Choosing N-representability conditions beyond P, Q and G: 9 electrons in 8 orbitals of the isocyanato radical with its N–C bond stretched to 2.10 Å

The isocyanato radical (CNO, SMILES [N]=C=O), with its N–C bond stretched from 1.20 to 2.10 Å. It lies along z. Bond lengths in Å: C–O 1.16. We keep 9 electrons in 8 localized ROHF/def2-SVP orbitals of the doublet, and freeze the other 12. Filled in the mean field: 1 = sp(C), 2 = s(N), 3 = πy(C–O), 4 = px(N). Half filled: 5 = py(N). Empty: 6 = πx*(C–O), 7 = πy*(C–O), 8 = pz(N).

H = Σ h_pq E_pq + ½ Σ (pq|rs)(E_pq E_rs − δ_qr E_ps), where E_pq = a_p†a_q + b_p†b_q, and a and b annihilate up and down electrons. Our bounds are for this finite model, defined by these rounded integrals, with h_pq = h_qp, (pq|rs) = (qp|rs) = (rs|pq) and all others zero. Repulsion integrals under 5 were replaced by their mean field. All energies are in millihartree.
h11 = −3515, h22 = −4320, h33 = −2884, h44 = −3816, h55 = −3870, h66 = −2871, h77 = −2804, h88 = −3933, h12 = −133, h18 = 198, h28 = 179, h35 = −38, h37 = −211, h46 = 113, h57 = 91
(11|11) = 626, (11|22) = 313, (11|33) = 358, (11|44) = 310, (11|55) = 310, (11|66) = 503, (11|77) = 503, (11|88) = 369, (22|22) = 683, (22|33) = 176, (22|44) = 648, (22|55) = 662, (22|66) = 230, (22|77) = 226, (22|88) = 663, (33|33) = 644, (33|44) = 178, (33|55) = 177, (33|66) = 482, (33|77) = 519, (33|88) = 201, (44|44) = 663, (44|55) = 609, (44|66) = 233, (44|77) = 227, (44|88) = 614, (55|55) = 692, (55|66) = 229, (55|77) = 228, (55|88) = 628, (66|66) = 565, (66|77) = 520, (66|88) = 270, (77|77) = 569, (77|88) = 267, (88|88) = 707
(12|12) = 10, (13|13) = 16, (14|14) = 5, (16|16) = 72, (17|17) = 72, (18|18) = 56, (24|24) = 132, (25|25) = 135, (28|28) = 129, (36|36) = 13, (37|37) = 137, (45|45) = 34, (46|46) = 11, (48|48) = 34, (57|57) = 6, (58|58) = 35, (67|67) = 24, (68|68) = 8, (78|78) = 8
(11|12) = 8, (11|18) = 85, (11|28) = −61, (11|35) = 6, (11|37) = 102, (11|46) = 22, (11|57) = 14, (22|12) = 5, (22|18) = −94, (22|28) = 6, (22|35) = 9, (22|37) = 31, (22|46) = −55, (22|57) = −42, (33|18) = 54, (33|28) = −25, (33|35) = −16, (33|37) = −113, (33|46) = 27, (33|57) = 23, (44|12) = 8, (44|18) = −82, (44|28) = −10, (44|35) = 8, (44|37) = 30, (44|46) = −56, (44|57) = −37, (55|12) = 8, (55|18) = −86, (55|28) = −10, (55|35) = 9, (55|37) = 31, (55|46) = −50, (55|57) = −45, (66|18) = 82, (66|28) = −38, (66|37) = 19, (66|46) = 31, (66|57) = 19, (77|18) = 83, (77|28) = −38, (77|37) = 26, (77|46) = 27, (77|57) = 22, (88|12) = 11, (88|18) = −88, (88|28) = −19, (88|35) = 9, (88|37) = 41, (88|46) = −46, (88|57) = −36
(12|18) = −6, (12|28) = −33, (13|17) = 32, (13|78) = 10, (14|16) = 12, (14|24) = 5, (14|48) = −9, (15|17) = 9, (15|58) = −9, (16|24) = 10, (16|26) = −5, (16|68) = 22, (17|25) = 10, (17|27) = −5, (17|38) = 9, (17|78) = 22, (18|37) = 21, (18|46) = 19, (18|57) = 14, (24|26) = −18, (24|48) = −8, (25|27) = −13, (25|58) = −8, (28|37) = −9, (28|46) = −6, (28|57) = −5, (35|37) = 11, (36|67) = 5, (46|57) = 7

How cheaply can we bound the energy E of the lowest doublet to within 20? The variational 2-RDM (two-electron reduced density matrix) lower bound, or bootstrap, is a semidefinite program. Its unknowns are the one- and two-body moments (expectation values), and it minimizes ⟨H⟩ under conditions that the true state meets. The moments that it finds, the minimizer, need not be those of any state. They can be taken real, and averaged over spin rotations and the changes of orbitals' signs that leave H unchanged. For an open shell, averaging over rotations makes the program smaller but the bound weaker. We start with the sum rules ⟨N⟩ = 9, ⟨E_pq N⟩ = 9⟨E_pq⟩ and ⟨S²⟩ = ¾, and with ⟨O†O⟩ ≥ 0 for every O that removes two electrons (the P condition), adds two (Q) or moves one (G). At each step we try further conditions, going on to larger ones, up to a limit, if none gains much. We shortlist them by their results, and from that list keep the cheapest that meets the target, or else the cheapest that gains at least nine tenths as much as the best.

For orbital 1, say, α1 = a1†a1, β1 = b1†b1, α1′ = 1 − α1, n1 = E11, m1 = 2 − n1, S1 is its spin, and z1, s1 and d1 project on zero, single and double occupation. A configuration lists the number of electrons in each orbital. The upper bound comes from a truncated configuration-interaction (CI) trial state, here CI in the configurations 22221000, 12211101, 22021020, 22201002, 22211100, 20221002, 02221200 and 02221020, at −19418.57. Its main configurations, with their weights rounded down, are 22221000 94.0%, 22021020 1.4%, 22201002 1.2%, 12211101 1.2%, 20221002 0.89%, 02221200 0.47%. We build several such states with the help of full CI, which is affordable here, and pick one with a small error. Full CI also guides the search, by showing how much is left to gain. Numbers are computed in floating point unless they are called proved. Proved bounds are rounded outwards. Unproved energies and gains can be off by 1 in their last digit, as we round them so that they add up. Working uses the printed numbers, an expectation value given without working uses the unrounded moments, and a 0 may be a small number rounded.

Step 1. P, Q and G give −19475.05, which leaves a gap of 56.48. We show a few of the moments, rounded, in units of 10⁻³. We mostly pick ones that differ a lot from the trial state's, or that a test below depends on.
moment | meaning | trial state | minimizer
d6 | πx*(C–O) doubly occupied | 5 | 33
m4 | holes in px(N) | 39 | 574
n8 | electrons in pz(N) | 54 | 366
S4·S6 | spin correlation of px(N) and πx*(C–O) | −10 | −108
S5·S6 | spin correlation of py(N) and πx*(C–O) | −2 | −84
E81 | an electron from sp(C) to pz(N) | −8 | −189
E73² | a pair from πy(C–O) to πy*(C–O) | −234 | −356
Against the trial state, the minimizer changes the terms of H that move no electrons by +65.7. Among the others, it saves most on moving an electron from sp(C) to pz(N) (−33.2), then a pair from πy(C–O) to πy*(C–O) (−16.7), then a pair from sp(C) to πx*(C–O) (−10.8).

Erdahl's T1 condition is ⟨O†O + OO†⟩ ≥ 0 for any sum O of products of three annihilators. The three-body terms cancel. T2 is like T1, but for products of a creator followed by two annihilators. The negative eigenvalues of the whole T1 matrix, over spin orbitals, add up to −1961 in those units, with most weight on products of the orbitals 357 (8%), 168 (7%), 146 (6%) and 178 (6%). Those of T2 add up to −7230, led by 7†57 (3%), 5†16 (3%), 1†37 (3%) and 1†18 (3%).

To find the numbered tests, we scan thousands of simple inequalities at the minimizer, and pick a few that it breaks, favouring short ones with a large estimated gain.

(1) W = 2 S4·S6 + S5·S6 vanishes unless πx*(C–O) has an unpaired electron. If only orbital 4 has one too, W ≥ −3/2, and if only 5 has, W ≥ −¾. If both have, W is ¾ in the quartet and −¾ ± ½√3 in the doublets. So, rounding down, W ≥ −(13/8) s6.
⟨(13/8) s6 + 2 S4·S6 + S5·S6⟩ = (13/8)(96) + 2(−108) + (−84) = −144, which is impossible. The trial state gives 1.6.

(2) The spin of πx*(C–O) can't pair fully with px(N), py(N) and pz(N) at once. They have spin j ≤ 3/2, and its product with a spin ½ is at least −(j + 1)/2. So S6·(S4 + S5 + S8) ≥ −(5/4) s6.
⟨(5/4) s6 + S4·S6 + S5·S6 + S6·S8⟩ = (5/4)(96) + (−108) + (−84) + (−71) = −143, which is impossible. The trial state gives 3.7.

T2′ extends T2 by letting each of its two squares add its own single annihilators, on any of the same orbitals, to O. Three sets in braces give the orbitals for each of O's three factors. We can ask that a few orbitals have a positive reduced density matrix, with only the electron numbers and spins that the other orbitals can complete. Its higher moments are new unknowns, shared with any other condition on those orbitals.
A condition's cost is its number of Lagrange multipliers: one for an equation or inequality, and r(r + 1)/2 for each spin block with r rows, which makes 6304 for P, Q and G. Its least eigenvalue is that of its matrix at the current minimizer, in the moments' units, with a row for each distinct product of operators. Its gain is the rise in the bound when we add it and solve again. A density matrix has a row for each allowed state. Higher moments are chosen to make the least eigenvalue as large as possible, even where kept conditions share them.
To search for good orbitals for a type of condition, we estimate the gains of many choices, solve with up to three of the most promising, and list the best. Other candidates may just take the orbitals of a numbered test. In all we solve with 11 conditions, and list 7.
condition | cost | least eigenvalue | gain
(2) alone | 1 | – | 2.92
(1) alone | 1 | – | 2.14
density matrix of {3,6,7} | 105 | −2.1 | 8.09
(1) for every choice of orbitals | 336 | – | 7.18
T2′ on {1,7,8}†{1,3}{3,7} | 480 | −30 | 5.77
T1 on {1,3}{1,6,7}{3,4,6,7} | 480 | −32 | 7.46
T2 on {1,3}†{1,3,8}{1,3,7,8} | 543 | −22 | 6.77
We keep the density matrix of {3,6,7}, and the gap falls to 48.39.

Step 2.
moment | meaning | trial state | minimizer
m4 | holes in px(N) | 39 | 490
n8 | electrons in pz(N) | 54 | 320
z1 | sp(C) empty | 9 | 39
S5·S7 | spin correlation of py(N) and πy*(C–O) | 0 | −66
E81 | an electron from sp(C) to pz(N) | −8 | −167

The negative eigenvalues of T1 add up to −1462, led by 357 (11%), 146 (8%), 168 (7%) and 167 (6%). Those of T2 add up to −5519, led by 1†18 (3%), 7†57 (3%), 5†16 (3%) and 8†16 (2%).

(3) X = α5 + α7 − β7 takes integer values, so X(X − 1) ≥ 0.
⟨½X(X − 1)⟩ = ⟨β7 + α5α7 − α5β7 − α7β7⟩ = 55 + 2 − 46 − 39 = −28, which is impossible. The trial state gives 0.

(4) W = 2 S1·S8 + S1·S5 vanishes unless sp(C) has an unpaired electron. If only orbital 8 has one too, W ≥ −3/2, and if only 5 has, W ≥ −¾. If both have, W is ¾ in the quartet and −¾ ± ½√3 in the doublets. So, rounding down, W ≥ −(13/8) s1.
⟨(13/8) s1 + 2 S1·S8 + S1·S5⟩ = (13/8)(45) + 2(−49) + (−58) ≈ −83, which is impossible. The trial state gives 1.6.

(5) Let T = S1 + S5 + S7, the spin of sp(C), py(N) and πy*(C–O), and X = s5 − s1 − s7. If just 5 is singly occupied, X = 1 and a spin is left over, so T² ≥ ¾. Otherwise X ≤ 0. So T² ≥ ¾X.
⟨T² − ¾X⟩ = ⟨(3/2) s1 + (3/2) s7 + 2 S1·S5 + 2 S1·S7 + 2 S5·S7⟩ = (3/2)(45) + (3/2)(32) + 2(−58) + 2(12) + 2(−66) = −108.5, which is impossible. The trial state gives 15.2.

Braces limit O to some orbitals.
We solve with 21 conditions, and list 12. From a long list like this one we also drop some at random, but never the best of all.
condition | cost | least eigenvalue | gain
density matrix of {5,7} | 15 | −7.0 | 0.77
density matrix of {3,5,7} | 105 | −2.2 | 2.67
density matrix of {1,5,8} | 105 | −2.1 | 3.35
density matrix of {1,5,7} | 105 | −2.0 | 2.11
T2 on {1,3,8}†{1,3}{5,7} | 378 | −27 | 3.02
T1 on {1,3}{1,6,7}{3,4,6,7} | 480 | −19 | 2.05
T2′ on {1,4,6}†{1,6}{6,8} | 480 | −22 | 2.75
T1 on {1,3}{1,7,8}{5,6,7} | 587 | −35 | 5.20
T2′ on {3,5,7} | 606 | −32 | 1.58
T1 on {1,4,6,7,8} | 875 | −20 | 3.96
density matrix of {1,6,7,8} | 944 | −0.45 | 8.49
T2 on {1,4,5,7}†{1,8}{6,7,8} | 1200 | −25 | 4.88
We keep the density matrix of {1,6,7,8}, and the gap falls to 39.90.

Step 3.
moment | meaning | trial state | minimizer
d6 | πx*(C–O) doubly occupied | 5 | 19
m4 | holes in px(N) | 39 | 475
s5 | py(N) singly occupied | 1000 | 775
S4·S6 | spin correlation of px(N) and πx*(C–O) | −10 | −75
E81 | an electron from sp(C) to pz(N) | −8 | −140

The negative eigenvalues of T1 add up to −1202, led by 357 (12%), 146 (8%), 458 (7%) and 157 (6%). Those of T2 add up to −3652, led by 7†57 (4%), 8†37 (3%), 6†46 (3%) and 8†16 (2%).

(6) The spin of px(N) can couple to πx*(C–O) only while that holds one electron, and S4·S6 is −¾ in a singlet and ¼ in a triplet. So S4·S6 ≥ −¾ s6.
⟨¾ s6 + S4·S6⟩ = ¾(76) + (−75) = −18, which is impossible. The trial state gives 0.9.

Doublet or quartet limits O to that spin. Three-positivity is ⟨O†O⟩ ≥ 0 for every O with terms of degree one and three, with the three-body moments as new unknowns.
We solve with 18 conditions, and list 12.
condition | cost | least eigenvalue | gain
(6) alone | 1 | – | 0.61
density matrix of {4,6} | 15 | −3.2 | 0.62
density matrix of {5,7,8} | 105 | −1.8 | 2.01
T2 on {1,7,8}†{3,5}{3,7} | 276 | −24 | 2.73
quartet T2 on {3,5,7,8} | 300 | −25 | 2.03
T2′ on {1,8}†{3,5}{3,7} | 321 | −21 | 1.86
density matrices of all pairs | 420 | −7.1 | 2.72
T1 on {1,3}{1,7,8}{5,6,7} | 587 | −31 | 2.85
three-positivity on {3,5,7} | 1094 | −20 | 1.83
density matrices of {1,3,5,7} and {1,5,7,8} | 1888 | −0.63 | 8.14
T1 on {1,4,5,6,7,8} | 2695 | −28 | 4.34
T2 on {1,3,5,7,8}†{5,7}{1,3,7,8} | 3480 | −26 | 4.98
We keep the density matrices of {1,3,5,7} and {1,5,7,8}, and the gap falls to 31.76.

Step 4.
moment | meaning | trial state | minimizer
m4 | holes in px(N) | 39 | 551
s5 | py(N) singly occupied | 1000 | 653
m4n6 | holes in px(N) times electrons in πx*(C–O) | 15 | 126
S1·S4 | spin correlation of sp(C) and px(N) | −3 | −59
E81 | an electron from sp(C) to pz(N) | −8 | −138
Against the trial state, the minimizer changes the terms of H that move no electrons by +61.5. Among the others, it saves most on moving an electron from sp(C) to pz(N) (−22.5), then an electron from πy(C–O) to πy*(C–O) (−10.9), then an electron from px(N) to πx*(C–O) (−8.4).

The negative eigenvalues of T1 add up to −573, led by 146 (12%), 347 (11%), 156 (10%) and 346 (7%). Those of T2 add up to −1985, led by 4†16 (4%), 6†46 (4%), 8†16 (4%) and 7†47 (3%).

(7) X = α1′ + α3′ + α4′ − α6 − α7 takes integer values, so X(X − 1) ≥ 0.
⟨½X(X − 1)⟩ = ⟨α6 + α7 + α1′α3′ + α1′α4′ − α1′α6 − α1′α7 + α3′α4′ − α3′α6 − α3′α7 − α4′α6 − α4′α7 + α6α7⟩ = 57 + 48 + 6 + 12 − 26 − 15 + 4 − 13 − 31 − 57 − 29 + 11 = −33, which is impossible. The trial state gives 0.1.

(8) Let T = S1 + S3, the spin of sp(C) and πy(C–O), and R = S − T. They must couple to spin ½, so T·S = ½(S² + T² − R²) is 0 if T² = 0, and otherwise has these ranges: T² = ¾, −¼ to ¾; T² = 2, −½ to 1. So T² + 3 T·S ≥ 0.
⟨T²⟩ = ⟨¾ s1 + ¾ s3 + 2 S1·S3⟩ = ¾(70) + ¾(26) + 2(−11) = 50
⟨T·R⟩ = ⟨S1·S2 + S1·S4 + S1·S5 + S1·S6 + S1·S7 + S1·S8 + S2·S3 + S3·S4 + S3·S5 + S3·S6 + S3·S7 + S3·S8⟩ = −2 + (−59) + (−27) + 13 + 4 + (−37) + 0 + (−25) + (−1) + (−1) + (−6) + (−9) = −150
With T·S = T² + T·R, ⟨T² + 3 T·S⟩ = ⟨4 T² + 3 T·R⟩ = 4(50) + 3(−150) = −250, which is impossible. The trial state gives 5.3.

We solve with 18 conditions, and list 12.
condition | cost | least eigenvalue | gain
(8) alone | 1 | – | 1.69
(7) alone | 1 | – | 1.83
(8) for every choice of orbitals | 28 | – | 3.50
density matrices of {1,4,6}, {2,4,6}, {4,5,6} and {4,6,8} | 420 | −1.5 | 2.70
T2′ on {1,4,6,8}†{1,6}{4,6} | 744 | −17 | 1.30
density matrix of {1,4,6,8} | 944 | −0.48 | 3.19
quartet T2 on {1,3,4,6,7} | 1275 | −18 | 2.23
T1 on {1,3,4,5,6,7,8} | 6958 | −18 | 3.91
T2′ on {1,4,6,7,8}†{1,4,6,7}{4,6,7,8} | 9150 | −17 | 2.17
all of T1 | 15792 | −18 | 4.76
quartet T2 | 25200 | −22 | 7.32
T2′ on {1,2,3,4,6,7,8}†{1,3,4,6,7}{3,4,5,6,8} | 54967 | −28 | 7.58
We keep quartet T2, and the gap falls to 24.44.

Step 5. The unit is now 10⁻⁴.
moment | meaning | trial state | minimizer
m4 | holes in px(N) | 387 | 3340
s5 | py(N) singly occupied | 10000 | 7779
z2 | s(N) empty | 89 | 110
S2·S4 | spin correlation of s(N) and px(N) | 0 | 43
E81 | an electron from sp(C) to pz(N) | −76 | −1299

The negative eigenvalues of T1 add up to −796, led by 458 (17%), 367 (15%), 446 (14%) and 288 (5%). Those of T2 add up to −2509, led by 2†24 (4%), 1†44 (4%), 8†48 (3%) and 8†46 (3%).

(9) The spin of px(N) can couple to s(N) only while that holds one electron. So S2·S4 ≤ ¼ s2.
⟨¼ s2 − S2·S4⟩ = ¼(45) − 43 ≈ −32, which is impossible. The trial state gives 0.

(10) While s(N) holds one electron, the other orbitals have spin 0 or 1, to make ½ in all. Then S2·S = ½(S² + S2² − (S − S2)²) is ¾ or −¼. So S2·S ≤ ¾ s2.
⟨S2·S⟩ = ⟨¾ s2 + S1·S2 + S2·S3 + S2·S4 + S2·S5 + S2·S6 + S2·S7 + S2·S8⟩ = ¾(45) + 0 + (−5) + 43 + 27 + (−3) + 2 + (−15) ≈ 83
⟨¾ s2 − S2·S⟩ = ¾(45) − 83 ≈ −49, which is impossible. The trial state gives 0.

We solve with 8 conditions, and list 7.
condition | cost | least eigenvalue | gain
(9) alone | 1 | – | 0.14
(10) for every choice of orbitals | 8 | – | 0.29
density matrix of {2,4} | 15 | −16 | 0.14
density matrix of {2,4,5,8} | 944 | −1.2 | 1.32
quartet T2 on {1,2,3,4,5,6,7} | 10878 | 0.95 | 0.00
all of T1 | 15792 | −66 | 0.99
T2′ on {1,2,3,4,6,7,8}†{1,3,4,6,7}{3,4,5,6,8} | 54967 | −75 | 2.10
We keep T2′ on {1,2,3,4,6,7,8}†{1,3,4,6,7}{3,4,5,6,8}, and the gap falls to 22.34.

Step 6.
moment | meaning | trial state | minimizer
m4 | holes in px(N) | 387 | 3227
s5 | py(N) singly occupied | 10000 | 7957
S4·S6 | spin correlation of px(N) and πx*(C–O) | −101 | −453
S5·S6 | spin correlation of py(N) and πx*(C–O) | −19 | −310
E81 | an electron from sp(C) to pz(N) | −76 | −1210

The negative eigenvalues of T2 add up to −1107, led by 2†25 (9%), 2†24 (6%), 4†28 (5%) and 1†28 (4%).

(11) While πx*(C–O) holds one electron, the other orbitals have spin 0 or 1, to make ½ in all. Then S6·S = ½(S² + S6² − (S − S6)²) is ¾ or −¼. So S6·S ≥ −¼ s6.
⟨S6·S⟩ = ⟨¾ s6 + S1·S6 + S2·S6 + S3·S6 + S4·S6 + S5·S6 + S6·S7 + S6·S8⟩ = ¾(709) + 100 + 1 + (−19) + (−453) + (−310) + 23 + (−186) ≈ −312
⟨¼ s6 + S6·S⟩ = ¼(709) + (−312) ≈ −135, which is impossible. The trial state gives 19.9.

We solve with 5 conditions, and list 4.
condition | cost | least eigenvalue | gain
(11) alone | 1 | – | 0.36
density matrix of {2,4,5,8} | 944 | −1.1 | 1.15
quartet T2 on {1,2,3,4,5,6,7} | 10878 | 2.3 | 0.00
T2′ on {1,2,3,4,5}†{2,3,4,5,8}{1,2,3,4,5,7,8} | 33730 | −47 | 1.34
We keep T2′ on {1,2,3,4,5}†{2,3,4,5,8}{1,2,3,4,5,7,8}, and the gap falls to 21.00.

Step 7.
moment | meaning | trial state | minimizer
m4 | holes in px(N) | 387 | 3537
s5 | py(N) singly occupied | 10000 | 7708
S4·S6 | spin correlation of px(N) and πx*(C–O) | −101 | −450
S5·S6 | spin correlation of py(N) and πx*(C–O) | −19 | −328
E81 | an electron from sp(C) to pz(N) | −76 | −1218
Against the trial state, the minimizer changes the terms of H that move no electrons by +47.5. Among the others, it saves most on moving an electron from sp(C) to pz(N) (−17.2), then an electron from πy(C–O) to πy*(C–O) (−7.9), then a pair from sp(C) to pz(N) (−6.8).

The negative eigenvalues of T1 add up to −333, led by 458 (24%), 446 (19%), 367 (17%) and 288 (11%).

(12) The spin of πx*(C–O) can't pair fully with px(N) and py(N) at once. They have spin j ≤ 1. So S6·(S4 + S5) ≥ −s6.
⟨s6 + S4·S6 + S5·S6⟩ = 705 + (−450) + (−328) = −73, which is impossible. The trial state gives 25.6.

We solve with 5 conditions, and list 4.
condition | cost | least eigenvalue | gain
density matrix of {4,5,6} | 105 | −3.3 | 0.35
(12) for every choice of orbitals | 168 | – | 0.14
density matrix of {1,2,4,6} | 944 | −0.55 | 0.37
all of T1 | 15792 | −43 | 0.50
We keep all of T1, and the gap falls to 20.50.

Step 8.
moment | meaning | trial state | minimizer
m4 | holes in px(N) | 387 | 3283
s5 | py(N) singly occupied | 10000 | 7952
S1·S5 | spin correlation of sp(C) and py(N) | −14 | −266
S1·S8 | spin correlation of sp(C) and pz(N) | −83 | −327
E81 | an electron from sp(C) to pz(N) | −76 | −1220

The negative eigenvalues of T2 add up to −546, led by 1†37 (5%), 2†24 (5%), 3†37 (4%) and 7†17 (4%).

(13) While sp(C) holds one electron, the other orbitals have spin 0 or 1, to make ½ in all. Then S1·S = ½(S² + S1² − (S − S1)²) is ¾ or −¼. So S1·S ≥ −¼ s1.
⟨S1·S⟩ = ⟨¾ s1 + S1·S2 + S1·S3 + S1·S4 + S1·S5 + S1·S6 + S1·S7 + S1·S8⟩ = ¾(632) + (−13) + (−60) + (−237) + (−266) + 100 + 37 + (−327) = −292
⟨¼ s1 + S1·S⟩ = ¼(632) + (−292) = −134, which is impossible. The trial state gives 17.8.

We solve with 7 conditions, and list 6.
condition | cost | least eigenvalue | gain
(13) alone | 1 | – | 0.31
(13) for every choice of orbitals | 8 | – | 0.73
density matrices of all pairs | 420 | −1.9 | 0.03
density matrix of {1,2,4,6} | 944 | −0.44 | 0.31
three-positivity on {1,2,4,6} | 5732 | −7.3 | 0.20
T2 on {1,2,3,4,5,7,8}†{2,3,5,7}{1,2,3,4,5,7,8} | 47341 | −18 | 0.33
We keep (13) for every choice of orbitals, and the gap falls to 19.77.

These eight additions cost 132634, and meet the target. Leaving out each addition in turn would lose 0.37, 0.76, 1.30, 0.37, 1.88, 1.49, 0.50 and 0.73. For comparison, P, Q and G would leave 34.20 with all of T1 at a cost of 15792, or 16.15 with all of T2′ at a cost of 164856.

For the member of the multiplet with Sz = S, which S₊ annihilates, instead of the average over rotations, P, Q and G alone would cost 18200 and leave an energy gap of 40.82.

For the conditions that we kept, the Lagrange multipliers write H as a constant plus terms with nonnegative expectation values (a sum-of-squares certificate, too long to print). Rounding them and the trial state, checking in exact arithmetic and rounding the result outwards proves −19438.35 ≤ E ≤ −19418.56.
Evaluating the certificate in the trial state shows where the remaining gap is, rounded so as to add up: 0.66 in P, 1.55 in Q, 4.94 in G, 0.19 in the density matrix of {3,6,7}, 1.36 in the density matrix of {1,6,7,8}, 1.70 in the density matrices of {1,3,5,7} and {1,5,7,8}, 1.07 in quartet T2, 4.85 in T2′ on {1,2,3,4,6,7,8}†{1,3,4,6,7}{3,4,5,6,8}, 1.66 in T2′ on {1,2,3,4,5}†{2,3,4,5,8}{1,2,3,4,5,7,8}, 1.64 in all of T1 and 0.15 in (13) for every choice of orbitals. Full CI gives −19429.78, so 11.21 of the gap is the trial state's own error.